Three-index inequalities that P, Q and G leave violated

Example 1: Ti(SH)F⁺ (doublet), in the valence orbitals of 6-31G

Ti(SH)F⁺, bent to 120°. Its nuclei are fixed at these points, in Å:
Ti 0.009 0.471 −0.529
S −0.087 −0.22 1.642
H 1.221 −0.349 1.903
F −0.004 −0.721 −1.838
We keep 17 electrons in 15 localized ROHF/6-31G valence orbitals of the doublet, freeze 30 core electrons and leave out everything beyond the span of the intrinsic atomic orbitals (built on a minimal ANO-RCC basis, with no 4p shell on Ti). Filled in Hartree–Fock: 1 = σ(Ti–S), 2 = σ(Ti–F), 3 = sp(S), 4 = p(S), 5 = σ(S–H), 6 = sp(F), 7 = p(F), 8 = p′(F). Half filled: 9 = d(Ti). Empty: 10 = sd(Ti), 11 = d′(Ti), 12 = d′′(Ti), 13 = sd′(Ti), 14 = σ*(Ti–S), 15 = σ*(S–H).

H is the Hamiltonian in these orbitals, defined by its integrals rounded to doubles, and E₀ is its lowest doublet energy, in this finite basis and not the continuum. Energies are in millihartree, measured from the Hartree–Fock energy, rounded to −1345.61681 hartree. Hartree–Fock means the solution that our iterations reach, which need not be the lowest. Bounds are proved, rounding errors included, and other numbers are only computed. The bounds are rounded outwards, and the windows between them come from the printed numbers. A solve can stop short of its optimum, usually by under 0.1 millihartree, so two solves of the same program can differ slightly.

A lower bound L comes from a semidefinite program that writes H − L as a sum of squares, plus terms that vanish at this electron number and spin. The P, Q and G conditions supply the squares O†O in which O is a sum of terms a_p a_q (P), of terms a†_p a†_q (Q), or of terms a†_p a_q and a constant (G). The T2′ condition supplies (C + u)†(C + u) + (C + v)(C + v)†, whose three-body parts cancel. Here C is a sum of cubic terms a†_p a_q a_r, and u and v are sums of single annihilators. The T1 condition supplies C†C + CC† with C a sum of terms a_p a_q a_r. We take the state with S_z = S, and call cubic terms doublet or quartet as they change S_z by ½ or 3/2. The quartet part of T2′ has no u or v, so it is plain T2. The dual program minimizes the energy over one- and two-electron density matrices that give the vanishing terms a zero mean and no allowed square a negative one. No real state need have these relaxed density matrices. A square's mean is a quadratic form in its coefficients, so each condition says that this form's matrix has no negative eigenvalue. To write it, we normal-order the terms with respect to Hartree–Fock, and count distinct products of spin-orbital operators as orthonormal.

An upper bound comes from a trial state, for which we try two or more choices of orbitals and starting point, suggested by a rough solve with the whole T2′ doublet, and keep the most promising. Apart from the bound, we compute the state's second-order perturbation correction, from a random sample of its terms if there are too many to sum.

A selected-CI trial state of about 1 million determinants in localized orbitals gives E₀ ≤ −92.4, and second-order perturbation theory would lower its energy by 0.01. P, Q and G give E₀ ≥ −114.1, so the window between the bounds is 21.7 wide.

We show by hand that no state has the relaxed density matrices of P, Q and G. Any C that is cubic in creators and annihilators has {C†, C} = C†C + CC† ≥ 0, and this anticommutator is at most a two-electron operator. To find short C that violate it, we take the terms that weigh most in the lowest eigenvectors of the T1 and T2 matrices, up to 900 for each spin and symmetry, and run a beam search over sums of up to four of them. Here are a few, picked for both violation and variety, with their coefficients rounded to integers. Spin orbitals are written as an orbital's number and a spin, n is a†a, and means are in thousandths. Everything is real, so ⟨{B†, A}⟩ = ⟨{A†, B}⟩.

Inequality 1 is of type T1, on 5 = σ(S–H), 11 = d′(Ti) and 15 = σ*(S–H).
Let C = a15↑ a11↑ a5↑.
{C†, C} = 1 − n5↑ − n11↑ − n15↑ + n5↑ n11↑ + n5↑ n15↑ + n11↑ n15↑
operator | trial state | relaxed
n5↑ | 985.7 | 980.0
n11↑ | 977.3 | 812.8
n15↑ | 17.1 | 22.7
n5↑ n11↑ | 963.4 | 800.5
n5↑ n15↑ | 4.5 | 7.2
n11↑ n15↑ | 14.2 | 0.8
At the relaxed density matrices:
⟨{C†, C}⟩ = 1000 − 980.0 − 812.8 − 22.7 + 800.5 + 7.2 + 0.8 = −7.0
That is negative, where the trial state gives 2.0. Imposing T1 on this triple of orbitals, with every choice of spins, raises the lower bound by 0.15.

Inequality 2 is of type T1, on 3 = sp(S), 5 = σ(S–H), 11 = d′(Ti) and 15 = σ*(S–H).
Let A = a11↑ a5↑ a15↓ and B = a11↑ a3↑ a15↓.
{A†, A} = 1 − n5↑ − n11↑ − n15↓ + n5↑ n11↑ + n5↑ n15↓ + n11↑ n15↓
{B†, B} = 1 − n3↑ − n11↑ − n15↓ + n3↑ n11↑ + n3↑ n15↓ + n11↑ n15↓
{A†, B} = −a†5↑ a3↑ + n11↑ a†5↑ a3↑ + n15↓ a†5↑ a3↑
operator | trial state | relaxed
n5↑ | 985.7 | 980.0
n11↑ | 977.3 | 812.8
n15↓ | 14.9 | 19.2
n5↑ n11↑ | 963.4 | 800.5
n5↑ n15↓ | 2.8 | 3.6
n11↑ n15↓ | 14.2 | 1.8
a†5↑ a3↑ | 2.7 | 5.5
n11↑ a†5↑ a3↑ | 2.7 | 5.1
n15↓ a†5↑ a3↑ | 2.9 | 3.5
n3↑ | 991.0 | 984.9
n3↑ n11↑ | 968.8 | 805.7
n3↑ n15↓ | 13.4 | 14.5
At the relaxed density matrices:
⟨{A†, A}⟩ = 1000 − 980.0 − 812.8 − 19.2 + 800.5 + 3.6 + 1.8 = −6.1
⟨{B†, B}⟩ = 1000 − 984.9 − 812.8 − 19.2 + 805.7 + 14.5 + 1.8 = 5.1
⟨{A†, B}⟩ = −5.5 + 5.1 + 3.5 = 3.1
Take C = 2A − B. Then ⟨{C†, C}⟩ = −4·6.1 + 5.1 − 4·3.1 = −31.7.
That is negative, where the trial state gives 11.6. Imposing T1 on these triples of orbitals, with every choice of spins, raises the lower bound by 0.16.

Inequality 3 is of type T2, on 3 = sp(S), 5 = σ(S–H), 14 = σ*(Ti–S) and 15 = σ*(S–H).
Let A = a†14↑ a5↑ a15↓ and B = a†14↑ a3↑ a15↓.
{A†, A} = n14↑ − n5↑ n14↑ + n5↑ n15↓ − n14↑ n15↓
{B†, B} = n14↑ − n3↑ n14↑ + n3↑ n15↓ − n14↑ n15↓
{A†, B} = −n14↑ a†5↑ a3↑ + n15↓ a†5↑ a3↑
operator | trial state | relaxed
n14↑ | 35.3 | 46.3
n5↑ n14↑ | 34.1 | 42.4
n5↑ n15↓ | 2.8 | 3.6
n14↑ n15↓ | 1.0 | 10.1
n14↑ a†5↑ a3↑ | −1.0 | −1.7
n15↓ a†5↑ a3↑ | 2.9 | 3.5
n3↑ n14↑ | 30.8 | 39.6
n3↑ n15↓ | 13.4 | 14.5
At the relaxed density matrices:
⟨{A†, A}⟩ = 46.3 − 42.4 + 3.6 − 10.1 = −2.6
⟨{B†, B}⟩ = 46.3 − 39.6 + 14.5 − 10.1 = 11.1
⟨{A†, B}⟩ = 1.7 + 3.5 = 5.2
Take C = 2A − B. Then ⟨{C†, C}⟩ = −4·2.6 + 11.1 − 4·5.2 = −20.1.
That is negative, where the trial state gives 13.3. Imposing T2′ on these triples of orbitals, with every choice of spins and any u and v, raises the lower bound by 0.20.

Inequality 4 is of type T2, on 3 = sp(S), 5 = σ(S–H), 10 = sd(Ti) and 15 = σ*(S–H).
Let A = a†10↑ a15↓ a5↓ and B = a†10↑ a15↓ a3↓.
{A†, A} = n10↑ − n5↓ n10↑ − n10↑ n15↓ + n5↓ n15↓
{B†, B} = n10↑ − n3↓ n10↑ − n10↑ n15↓ + n3↓ n15↓
{A†, B} = −n10↑ a†5↓ a3↓ + n15↓ a†5↓ a3↓
operator | trial state | relaxed
n10↑ | 12.2 | 108.3
n5↓ n10↑ | 12.0 | 102.6
n10↑ n15↓ | 0.2 | 11.7
n5↓ n15↓ | 2.1 | 2.9
n10↑ a†5↓ a3↓ | 0.0 | 1.4
n15↓ a†5↓ a3↓ | 3.0 | 4.0
n3↓ n10↑ | 11.9 | 102.4
n3↓ n15↓ | 13.3 | 14.3
At the relaxed density matrices:
⟨{A†, A}⟩ = 108.3 − 102.6 − 11.7 + 2.9 = −3.1
⟨{B†, B}⟩ = 108.3 − 102.4 − 11.7 + 14.3 = 8.5
⟨{A†, B}⟩ = −1.4 + 4.0 = 2.6
Take C = 3A − B. Then ⟨{C†, C}⟩ = −9·3.1 + 8.5 − 6·2.6 = −35.0.
That is negative, where the trial state gives 14.3. Imposing T2′ on these triples of orbitals, with every choice of spins and any u and v, raises the lower bound by 0.05.

Inequality 5 is of type T2, on 3 = sp(S), 5 = σ(S–H), 10 = sd(Ti), 12 = d′′(Ti) and 15 = σ*(S–H).
Let A = a†10↑ a5↑ a15↓, B = a†12↑ a5↑ a15↓ and D = a†10↑ a3↑ a15↓.
{A†, A} = n10↑ − n5↑ n10↑ + n5↑ n15↓ − n10↑ n15↓
{B†, B} = n12↑ − n5↑ n12↑ + n5↑ n15↓ − n12↑ n15↓
{D†, D} = n10↑ − n3↑ n10↑ + n3↑ n15↓ − n10↑ n15↓
{A†, B} = a†12↑ a10↑ − n5↑ a†12↑ a10↑ − n15↓ a†12↑ a10↑
{A†, D} = −n10↑ a†5↑ a3↑ + n15↓ a†5↑ a3↑
{B†, D} = −a†5↑ a†10↑ a12↑ a3↑
operator | trial state | relaxed
n10↑ | 12.2 | 108.3
n5↑ n10↑ | 11.9 | 103.2
n5↑ n15↓ | 2.8 | 3.6
n10↑ n15↓ | 0.2 | 11.7
a†12↑ a10↑ | −13.6 | 48.6
n5↑ a†12↑ a10↑ | −13.4 | 48.8
n15↓ a†12↑ a10↑ | −0.2 | −1.3
n10↑ a†5↑ a3↑ | −0.1 | −0.2
n15↓ a†5↑ a3↑ | 2.9 | 3.5
n12↑ | 32.6 | 93.1
n5↑ n12↑ | 32.0 | 90.4
n12↑ n15↓ | 0.7 | 7.4
a†5↑ a†10↑ a12↑ a3↑ | 0.1 | 0.8
n3↑ n10↑ | 11.4 | 101.7
n3↑ n15↓ | 13.4 | 14.5
At the relaxed density matrices:
⟨{A†, A}⟩ = 108.3 − 103.2 + 3.6 − 11.7 = −3.0
⟨{B†, B}⟩ = 93.1 − 90.4 + 3.6 − 7.4 = −1.1
⟨{D†, D}⟩ = 108.3 − 101.7 + 14.5 − 11.7 = 9.4
⟨{A†, B}⟩ = 48.6 − 48.8 + 1.3 = 1.1
⟨{A†, D}⟩ = 0.2 + 3.5 = 3.7
⟨{B†, D}⟩ = −0.8
Take C = 2A − B − D. Then ⟨{C†, C}⟩ = −4·3.0 − 1.1 + 9.4 − 4·1.1 − 4·3.7 − 2·0.8 = −24.5.
That is negative, where the trial state gives 16.1. Imposing T2′ on these triples of orbitals, with every choice of spins and any u and v, raises the lower bound by 0.08.

Inequality 6 is of type T1, on 1 = σ(Ti–S), 5 = σ(S–H), 10 = sd(Ti), 11 = d′(Ti), 12 = d′′(Ti) and 15 = σ*(S–H).
Let A = a15↓ a5↓ a11↑, B = a15↓ a5↓ a12↑ and D = a15↓ a1↓ a10↑.
{A†, A} = 1 − n11↑ − n5↓ − n15↓ + n5↓ n11↑ + n11↑ n15↓ + n5↓ n15↓
{B†, B} = 1 − n12↑ − n5↓ − n15↓ + n5↓ n12↑ + n12↑ n15↓ + n5↓ n15↓
{D†, D} = 1 − n10↑ − n1↓ − n15↓ + n1↓ n10↑ + n10↑ n15↓ + n1↓ n15↓
{A†, B} = −a†11↑ a12↑ + n5↓ a†11↑ a12↑ + n15↓ a†11↑ a12↑
{A†, D} = a†11↑ a†5↓ a1↓ a10↑
{B†, D} = a†12↑ a†5↓ a1↓ a10↑
operator | trial state | relaxed
n11↑ | 977.31 | 812.81
n5↓ | 985.13 | 981.36
n15↓ | 14.85 | 19.17
n5↓ n11↑ | 963.11 | 805.11
n11↑ n15↓ | 14.24 | 1.81
n5↓ n15↓ | 2.11 | 2.86
a†11↑ a12↑ | 70.41 | 69.31
n5↓ a†11↑ a12↑ | 69.42 | 68.18
n15↓ a†11↑ a12↑ | 1.00 | −0.37
a†11↑ a†5↓ a1↓ a10↑ | 0.04 | 3.06
n12↑ | 32.59 | 93.12
n5↓ n12↑ | 31.83 | 89.30
n12↑ n15↓ | 0.70 | 7.39
a†12↑ a†5↓ a1↓ a10↑ | −0.15 | −1.15
n10↑ | 12.19 | 108.28
n1↓ | 974.02 | 967.63
n1↓ n10↑ | 11.16 | 94.55
n10↑ n15↓ | 0.22 | 11.74
n1↓ n15↓ | 14.03 | 11.94
At the relaxed density matrices:
⟨{A†, A}⟩ = 1000 − 812.81 − 981.36 − 19.17 + 805.11 + 1.81 + 2.86 = −3.56
⟨{B†, B}⟩ = 1000 − 93.12 − 981.36 − 19.17 + 89.30 + 7.39 + 2.86 = 5.90
⟨{D†, D}⟩ = 1000 − 108.28 − 967.63 − 19.17 + 94.55 + 11.74 + 11.94 = 23.15
⟨{A†, B}⟩ = −69.31 + 68.18 − 0.37 = −1.50
⟨{A†, D}⟩ = 3.06
⟨{B†, D}⟩ = −1.15
Take C = 5A + B − D. Then ⟨{C†, C}⟩ = −25·3.56 + 5.90 + 23.15 − 10·1.50 − 10·3.06 + 2·1.15 = −103.25.
That is negative, where the trial state gives 80.67. Imposing T1 on these triples of orbitals, with every choice of spins, raises the lower bound by 0.16.

Now we try longer operators. For each condition below we find the lowest eigenvector of its whole matrix at the relaxed density matrices of P, Q and G. We rank its cubic terms by their squared coefficient times their diagonal element's height above that eigenvalue. We take the highest, with every choice of spins on the same orbitals, and impose the condition on those alone, with any u and v for T2′. The eigenvalues are those of that smaller matrix, in thousandths. A negative eigenvalue is a violation, and any above −0.05 is shown as 0.

T2 quartet:
cubic terms | lowest eigenvalue | fifth | E₀ ≥ | gain
20 | −4.5 | 0 | −113.9 | 0.2
60 | −7.1 | 0 | −113.5 | 0.6
200 | −8.4 | −4.0 | −113.2 | 0.9
600 | −9.0 | −5.4 | −113.0 | 1.1
3150 (all) | −9.4 | −8.3 | −107.4 | 6.7

T2′ doublet:
cubic terms | lowest eigenvalue | fifth | E₀ ≥ | gain
50 | 0 | 0 | −114.1 | 0.0
132 | 0 | 0 | −114.1 | 0.0
424 | −17.5 | −3.6 | −112.9 | 1.2
1142 | −30.8 | −15.3 | −109.2 | 4.9
3516 | −39.2 | −26.5 | −99.6 | 14.5
9900 (all) | −41.0 | −32.0 | −94.1 | 20.0

Example 2: the propargyl radical with its C1–C2 bond stretched to 1.90 Å, in the valence orbitals of 6-31G

The definitions and methods carry over from above, with every symbol now referring to this example.

The propargyl radical (C₃H₃, SMILES C#C[CH2], with its heavy atoms numbered from the left), with its C1–C2 bond stretched from 1.22 to 1.90 Å. Its nuclei are fixed at these points, in Å:
C1 0 0 1.784
C2 0 0 −0.116
C3 0 0 −1.468
H4 0 0 2.832
H5 0 0.925 −2.016
H6 0 −0.925 −2.016
We keep 15 electrons in 15 localized ROHF/6-31G valence orbitals of the doublet, freeze 6 core electrons and leave out everything beyond the span of the intrinsic atomic orbitals (built on a minimal ANO-RCC basis). Filled in Hartree–Fock: 1 = σ(C1–C2), 2 = πy(C1–C2), 3 = σ(C1–H4), 4 = σ(C2–C3), 5 = πx(C2–C3), 6 = σ(C3–H5), 7 = σ(C3–H6). Half filled: 8 = px(C1). Empty: 9 = σ*(C1–C2), 10 = πy*(C1–C2), 11 = σ*(C1–H4), 12 = σ*(C2–C3), 13 = πx*(C2–C3), 14 = σ*(C3–H5), 15 = σ*(C3–H6).

Energies are in millihartree, measured from the Hartree–Fock energy, rounded to −114.92359 hartree.

A selected-CI trial state of about 500,000 determinants in localized orbitals gives E₀ ≤ −283.0, and second-order perturbation theory would lower its energy by 0.14. P, Q and G give E₀ ≥ −358.2, so the window between the bounds is 75.2 wide.

Inequality 1 is of type T1, on 5 = πx(C2–C3), 8 = px(C1) and 13 = πx*(C2–C3).
Let C = a13↓ a8↓ a5↓.
{C†, C} = 1 − n5↓ − n8↓ − n13↓ + n5↓ n8↓ + n5↓ n13↓ + n8↓ n13↓
operator | trial state | relaxed
n5↓ | 937.9 | 917.4
n8↓ | 87.6 | 111.0
n13↓ | 54.3 | 64.3
n5↓ n8↓ | 72.6 | 69.4
n5↓ n13↓ | 9.6 | 8.8
n8↓ n13↓ | 3.9 | 5.2
At the relaxed density matrices:
⟨{C†, C}⟩ = 1000 − 917.4 − 111.0 − 64.3 + 69.4 + 8.8 + 5.2 = −9.3
That is negative, where the trial state gives 6.3. Imposing T1 on this triple of orbitals, with every choice of spins, raises the lower bound by 0.04.

Inequality 2 is of type T1, on 2 = πy(C1–C2), 9 = σ*(C1–C2) and 10 = πy*(C1–C2).
Let A = a10↑ a2↑ a2↓ and B = a10↑ a9↑ a9↓.
{A†, A} = 1 − n2↑ − n10↑ − n2↓ + n2↑ n10↑ + n2↑ n2↓ + n2↓ n10↑
{B†, B} = 1 − n9↑ − n10↑ − n9↓ + n9↑ n10↑ + n9↑ n9↓ + n9↓ n10↑
{A†, B} = a†2↑ a†2↓ a9↓ a9↑
operator | trial state | relaxed
n2↑ | 860.99 | 855.27
n10↑ | 195.95 | 190.75
n2↓ | 763.35 | 740.01
n2↑ n10↑ | 74.77 | 69.47
n2↑ n2↓ | 736.92 | 690.29
n2↓ n10↑ | 18.15 | 19.39
a†2↑ a†2↓ a9↓ a9↑ | −34.79 | −49.58
n9↑ | 67.06 | 98.37
n9↓ | 47.98 | 66.03
n9↑ n10↑ | 12.97 | 22.89
n9↑ n9↓ | 25.01 | 37.83
n9↓ n10↑ | 22.96 | 31.43
At the relaxed density matrices:
⟨{A†, A}⟩ = 1000 − 855.27 − 190.75 − 740.01 + 69.47 + 690.29 + 19.39 = −6.88
⟨{B†, B}⟩ = 1000 − 98.37 − 190.75 − 66.03 + 22.89 + 37.83 + 31.43 = 737.00
⟨{A†, B}⟩ = −49.58
Take C = 10A + B. Then ⟨{C†, C}⟩ = −100·6.88 + 737.00 − 20·49.58 = −942.60.
That is negative, where the trial state gives 1009.15. Imposing T1 on these triples of orbitals, with every choice of spins, raises the lower bound by 0.07.

Inequality 3 is of type T2, on 1 = σ(C1–C2), 2 = πy(C1–C2) and 9 = σ*(C1–C2).
Let A = a†1↑ a2↓ a1↓ and B = a†9↑ a2↓ a1↓.
{A†, A} = n1↑ − n1↑ n1↓ − n1↑ n2↓ + n1↓ n2↓
{B†, B} = n9↑ − n1↓ n9↑ − n2↓ n9↑ + n1↓ n2↓
{A†, B} = a†9↑ a1↑ − n1↓ a†9↑ a1↑ − n2↓ a†9↑ a1↑
operator | trial state | relaxed
n1↑ | 943.22 | 937.67
n1↑ n1↓ | 911.06 | 914.47
n1↑ n2↓ | 737.45 | 717.60
n1↓ n2↓ | 719.72 | 689.08
a†9↑ a1↑ | 93.79 | 85.35
n1↓ a†9↑ a1↑ | 90.00 | 80.20
n2↓ a†9↑ a1↑ | 62.91 | 52.68
n9↑ | 67.06 | 98.37
n1↓ n9↑ | 25.87 | 52.25
n2↓ n9↑ | 40.64 | 56.85
At the relaxed density matrices:
⟨{A†, A}⟩ = 937.67 − 914.47 − 717.60 + 689.08 = −5.32
⟨{B†, B}⟩ = 98.37 − 52.25 − 56.85 + 689.08 = 678.35
⟨{A†, B}⟩ = 85.35 − 80.20 − 52.68 = −47.53
Take C = 10A + B. Then ⟨{C†, C}⟩ = −100·5.32 + 678.35 − 20·47.53 = −804.25.
That is negative, where the trial state gives 980.87. Imposing T2′ on these triples of orbitals, with every choice of spins and any u and v, raises the lower bound by 0.04.

Inequality 4 is of type T2, on 1 = σ(C1–C2), 5 = πx(C2–C3), 9 = σ*(C1–C2) and 13 = πx*(C2–C3).
Let A = a†5↓ a9↓ a1↓, B = a†13↑ a9↑ a9↓ and D = a†5↑ a1↑ a9↓.
{A†, A} = n5↓ − n1↓ n5↓ + n1↓ n9↓ − n5↓ n9↓
{B†, B} = n13↑ − n9↑ n13↑ + n9↑ n9↓ − n9↓ n13↑
{D†, D} = n5↑ − n1↑ n5↑ + n1↑ n9↓ − n5↑ n9↓
{A†, B} = −a†13↑ a†1↓ a5↓ a9↑
{A†, D} = −a†5↑ a†1↓ a5↓ a1↑
{B†, D} = a†5↑ a†9↑ a13↑ a1↑
operator | trial state | relaxed
n5↓ | 937.9 | 917.4
n1↓ n5↓ | 884.7 | 885.1
n1↓ n9↓ | 14.2 | 16.7
n5↓ n9↓ | 42.9 | 49.5
a†13↑ a†1↓ a5↓ a9↑ | 22.9 | 21.2
a†5↑ a†1↓ a5↓ a1↑ | 3.0 | −1.2
n13↑ | 59.3 | 72.9
n9↑ n13↑ | 4.5 | 15.2
n9↑ n9↓ | 25.0 | 37.8
n9↓ n13↑ | 6.2 | 19.3
a†5↑ a†9↑ a13↑ a1↑ | 17.2 | 21.4
n5↑ | 945.9 | 931.7
n1↑ n5↑ | 892.3 | 883.6
n1↑ n9↓ | 16.1 | 26.0
n5↑ n9↓ | 43.8 | 55.2
At the relaxed density matrices:
⟨{A†, A}⟩ = 917.4 − 885.1 + 16.7 − 49.5 = −0.5
⟨{B†, B}⟩ = 72.9 − 15.2 + 37.8 − 19.3 = 76.2
⟨{D†, D}⟩ = 931.7 − 883.6 + 26.0 − 55.2 = 18.9
⟨{A†, B}⟩ = −21.2
⟨{A†, D}⟩ = 1.2
⟨{B†, D}⟩ = 21.4
Take C = 3A + B − D. Then ⟨{C†, C}⟩ = −9·0.5 + 76.2 + 18.9 − 6·21.2 − 6·1.2 − 2·21.4 = −86.6.
That is negative, where the trial state gives 166.2. Imposing T2′ on these triples of orbitals, with every choice of spins and any u and v, raises the lower bound by 0.14.

Inequality 5 is of type T1, on 1 = σ(C1–C2), 2 = πy(C1–C2), 5 = πx(C2–C3), 8 = px(C1), 9 = σ*(C1–C2), 10 = πy*(C1–C2) and 11 = σ*(C1–H4).
Let A = a9↓ a1↓ a9↑, B = a2↓ a1↓ a10↑, D = a9↓ a1↓ a11↑ and F = a5↓ a1↓ a8↑.
{A†, A} = 1 − n9↑ − n1↓ − n9↓ + n1↓ n9↑ + n9↑ n9↓ + n1↓ n9↓
{B†, B} = 1 − n10↑ − n1↓ − n2↓ + n1↓ n10↑ + n2↓ n10↑ + n1↓ n2↓
{D†, D} = 1 − n11↑ − n1↓ − n9↓ + n1↓ n11↑ + n9↓ n11↑ + n1↓ n9↓
{F†, F} = 1 − n8↑ − n1↓ − n5↓ + n1↓ n8↑ + n5↓ n8↑ + n1↓ n5↓
{A†, B} = a†9↑ a†9↓ a2↓ a10↑
{A†, D} = −a†9↑ a11↑ + n1↓ a†9↑ a11↑ + n9↓ a†9↑ a11↑
{A†, F} = a†9↑ a†9↓ a5↓ a8↑
{B†, D} = a†10↑ a†2↓ a9↓ a11↑
{B†, F} = a†10↑ a†2↓ a5↓ a8↑
{D†, F} = a†11↑ a†9↓ a5↓ a8↑
operator | trial state | relaxed
n9↑ | 67.06 | 98.37
n1↓ | 942.95 | 942.83
n9↓ | 47.98 | 66.03
n1↓ n9↑ | 25.87 | 52.25
n9↑ n9↓ | 25.01 | 37.83
n1↓ n9↓ | 14.21 | 16.70
a†9↑ a†9↓ a2↓ a10↑ | −2.26 | −5.95
a†9↑ a11↑ | 18.72 | 32.42
n1↓ a†9↑ a11↑ | 9.31 | 24.26
n9↓ a†9↑ a11↑ | 5.01 | 4.69
a†9↑ a†9↓ a5↓ a8↑ | −9.64 | −40.17
n10↑ | 195.95 | 190.75
n2↓ | 763.35 | 740.01
n1↓ n10↑ | 176.86 | 166.93
n2↓ n10↑ | 18.15 | 19.39
n1↓ n2↓ | 719.72 | 689.08
a†10↑ a†2↓ a9↓ a11↑ | −1.05 | −6.15
a†10↑ a†2↓ a5↓ a8↑ | −0.67 | 0.20
n11↑ | 16.42 | 26.59
n1↓ n11↑ | 13.12 | 17.41
n9↓ n11↑ | 1.86 | 5.22
a†11↑ a†9↓ a5↓ a8↑ | −4.21 | −24.46
n8↑ | 915.27 | 896.43
n5↓ | 937.95 | 917.42
n1↓ n8↑ | 873.17 | 860.31
n5↓ n8↑ | 862.97 | 844.12
n1↓ n5↓ | 884.70 | 885.14
At the relaxed density matrices:
⟨{A†, A}⟩ = 1000 − 98.37 − 942.83 − 66.03 + 52.25 + 37.83 + 16.70 = −0.45
⟨{B†, B}⟩ = 1000 − 190.75 − 942.83 − 740.01 + 166.93 + 19.39 + 689.08 = 1.81
⟨{D†, D}⟩ = 1000 − 26.59 − 942.83 − 66.03 + 17.41 + 5.22 + 16.70 = 3.88
⟨{F†, F}⟩ = 1000 − 896.43 − 942.83 − 917.42 + 860.31 + 844.12 + 885.14 = 832.89
⟨{A†, B}⟩ = −5.95
⟨{A†, D}⟩ = −32.42 + 24.26 + 4.69 = −3.47
⟨{A†, F}⟩ = −40.17
⟨{B†, D}⟩ = −6.15
⟨{B†, F}⟩ = 0.20
⟨{D†, F}⟩ = −24.46
Take C = 8A + 7B + 6D + F. Then ⟨{C†, C}⟩ = −64·0.45 + 49·1.81 + 36·3.88 + 832.89 − 112·5.95 − 96·3.47 − 16·40.17 − 84·6.15 + 14·0.20 − 12·24.46 = −1417.10.
That is negative, where the trial state gives 1698.97. Imposing T1 on these triples of orbitals, with every choice of spins, raises the lower bound by 0.26.

Now we try longer operators.

T1 doublet:
cubic terms | lowest eigenvalue | fifth | E₀ ≥ | gain
38 | −19.7 | 0 | −357.9 | 0.3
92 | −26.1 | −0.9 | −357.5 | 0.7
290 | −29.9 | −11.1 | −355.2 | 3.0
856 | −31.1 | −15.5 | −351.4 | 6.8
3150 (all) | −31.2 | −24.4 | −321.7 | 36.5

T1 quartet:
cubic terms | lowest eigenvalue | fifth | E₀ ≥ | gain
20 | −14.5 | 0 | −358.0 | 0.2
60 | −16.1 | 0 | −357.9 | 0.3
910 (all) | −17.2 | −10.2 | −352.7 | 5.5

T2 quartet:
cubic terms | lowest eigenvalue | fifth | E₀ ≥ | gain
20 | −13.7 | 0 | −358.1 | 0.1
60 | −19.5 | −1.5 | −358.0 | 0.2
200 | −23.7 | −6.9 | −357.6 | 0.6
600 | −25.1 | −12.5 | −355.3 | 2.9
3150 (all) | −25.2 | −19.4 | −335.8 | 22.4

T2′ doublet:
cubic terms | lowest eigenvalue | fifth | E₀ ≥ | gain
50 | −7.0 | 0 | −358.2 | 0.0
106 | −25.2 | −1.7 | −357.6 | 0.6
354 | −45.9 | −15.3 | −353.7 | 4.5
978 | −57.9 | −27.2 | −339.7 | 18.5
3008 | −62.8 | −34.0 | −322.3 | 35.9
9900 (all) | −63.3 | −53.8 | −287.8 | 70.4